Building a superpotential for a Green–Sellin–Zachor potential, one function at a time

In the continuum in three dimensions, H = −½∇² + V(r) in atomic units, with V(r) = −(1 + 5/(1 + 0.5(e^(2r) − 1)))/r. Bound the lowest level E with ℓ = 2 and with ℓ = 4 by factorizing H. Errors are relative to the binding energy.

Bounds are rounded outwards (lower ones down, upper ones up). Errors come from the printed numbers, unless stated otherwise.

For ℓ = 2 and any φ(r), let A = d/dr − 3/r + φ. On reduced radial functions H = ½A†A + L, where L = V + ½(φ′ + 6φ/r − φ²), so E ≥ inf L (Barta), as A†A ≥ 0. If the solution of Au = 0 has a finite norm and energy, it gives the upper bound ⟨L⟩. Maximizing inf L is a convex problem. Of 27 candidate terms, each step adds the one that does best and can be rounded and proved in interval arithmetic, with near ties going to the shorter formula. A few of the others, picked by rank, are compared with it, using unrounded and uncertified optima. The tables give each step's bounds, L at a few radii, and the time to round and prove the lower bound. Errors are measured from the middle of the node count's interval.

1. Alone, 1/√r leaves an error of 20%. Using 1/(2 + r) instead would make it 1.8 times as large, and using 1/r instead would make it 2.2 times as large. With φ = 1.1/√r, L = 3.025/r^(3/2) − 1.605/r − 5/(r(0.5 + 0.5e^(2r))) ≥ −0.067, tightest at r ≈ 8.0. Here u = r³ exp(−2.2√r).
2. Adding r/(4 + r²) removes 87% of the error. That gain would be 80% as large with 1/(5 + r), 27% with e^(−0.2r) and under 1% with a constant. With φ = 2.1/√r − 3.4r/(4 + r²), L = 5.775/r^(3/2) − 3.205/r − 11.9/(4 + r²) + 7.14√r/(4 + r²) − 2.38r²/(4 + r²)² − 5/(r(0.5 + 0.5e^(2r))) ≥ −0.0573, tightest at r ≈ 11. Here u = r³ (4 + r²)^(1.7) exp(−4.2√r).
3. Adding r e^(−0.02r) removes 89% of the error. That gain would be 99% as large with r e^(−0.0004r²), 49% with e^(−0.05r) and under 1% with 1/r. With φ = 1.43/√r − 1.878r/(4 + r²) + 0.0081r e^(−0.02r), φ′ = −0.715/r^(3/2) + 1.878(2 + r)(r − 2)/(4 + r²)² + 0.000162(50 − r)e^(−0.02r) and L ≥ −0.05605, tightest at r ≈ 5.8 and 12.

A validated node count gives −0.05589103 < E < −0.05589102.
step | lower | error | upper | error | L(3) | L(6.4) | L(9.9) | L(14) | L(20) | time
1 | −0.067 | 20% | −0.0513 | 8.2% | 0.0389 | −0.0640 | −0.0650 | −0.0569 | −0.0464 | 20 ms
2 | −0.0573 | 2.5% | −0.05576 | 0.23% | −0.0560 | −0.0553 | −0.0572 | −0.0563 | −0.0519 | 40 ms
3 | −0.05605 | 0.28% | −0.0558848 | 0.011% | −0.05006 | −0.05603 | −0.05604 | −0.05604 | −0.05602 | 80 ms

Refitting without one term multiplies the final unrounded error by ∞ (1/√r), 68 (r/(4 + r²)) and 8.6 (r e^(−0.02r)). At step 3 the dual optimum (uncertified), the lowest-energy distribution that these terms can't rule out, puts probabilities 0.37 and 0.63 at r ≈ 5.65 and 13.0. Its ⟨r⟩ ≈ 10.3 and ⟨V⟩ ≈ −0.114 compare with the true 10.4 and −0.113.

For ℓ = 4, L = V + ½(φ′ + 10φ/r − φ²).

1. Alone, 1/√r leaves an error of 11%. Using 1/(5 + r) instead would make it 1.7 times as large, and using 1/r instead would make it 2.2 times as large. With φ = 1/√r, L = 4.75/r^(3/2) − 1.5/r − 5/(r(0.5 + 0.5e^(2r))) ≥ −0.0222, tightest at r ≈ 23. Here u = r⁵ exp(−2√r).
2. Adding r/(2500 + r²) removes 94% of the error. That gain would be 96% as large with 1/(5 + r). With φ = 0.571/√r + 10.85r/(2500 + r²), L = 2.71225/r^(3/2) − 1.1630205/r + 59.675/(2500 + r²) − 6.19535√r/(2500 + r²) − 5/(r(0.5 + 0.5e^(2r))) − 69.71125r²/(2500 + r²)² ≥ −0.02013, tightest at r ≈ 20 and 32. Here u = r⁵ (2500 + r²)^(−5.425) exp(−1.142√r).
3. Adding 1/(5 + r) removes 37% of the error. That gain would be 65% as large with r/(25 + r²). With φ = 1.3/√r + 6.7r/(2500 + r²) − 3.417/(5 + r), L = 6.175/r^(3/2) − 1.845/r − 17.085/(r(5 + r)) + 4.4421/(√r (5 + r)) − 4.1294445/(5 + r)² + 36.85/(2500 + r²) − 8.71√r/(2500 + r²) + 22.8939r/((5 + r)(2500 + r²)) − 5/(r(0.5 + 0.5e^(2r))) − 29.145r²/(2500 + r²)² ≥ −0.020082, tightest at r ≈ 16 and 30.

A validated node count gives −0.02000001 < E < −0.02000000.
step | lower | error | upper | error | L(10) | L(19) | L(27) | L(36) | L(50) | time
1 | −0.0222 | 11% | −0.01904 | 4.8% | 0.0002 | −0.0216 | −0.0217 | −0.0197 | −0.0166 | 10 ms
2 | −0.02013 | 0.65% | −0.019989 | 0.055% | −0.01615 | −0.02012 | −0.02011 | −0.02009 | −0.01939 | 50 ms
3 | −0.020082 | 0.41% | −0.0199943 | 0.029% | −0.01882 | −0.020060 | −0.020071 | −0.020022 | −0.019290 | 80 ms

At step 3 the dual optimum (uncertified), the lowest-energy distribution that these terms can't rule out, puts probabilities 0.2404 and 0.7596 at r ≈ 15.8 and 30.8. Its ⟨r⟩ ≈ 27.2 and ⟨V⟩ ≈ −0.0399 compare with the true 27.5 and −0.0400.

These factorizations alone put the excitation energy between 0.03580 and 0.03606.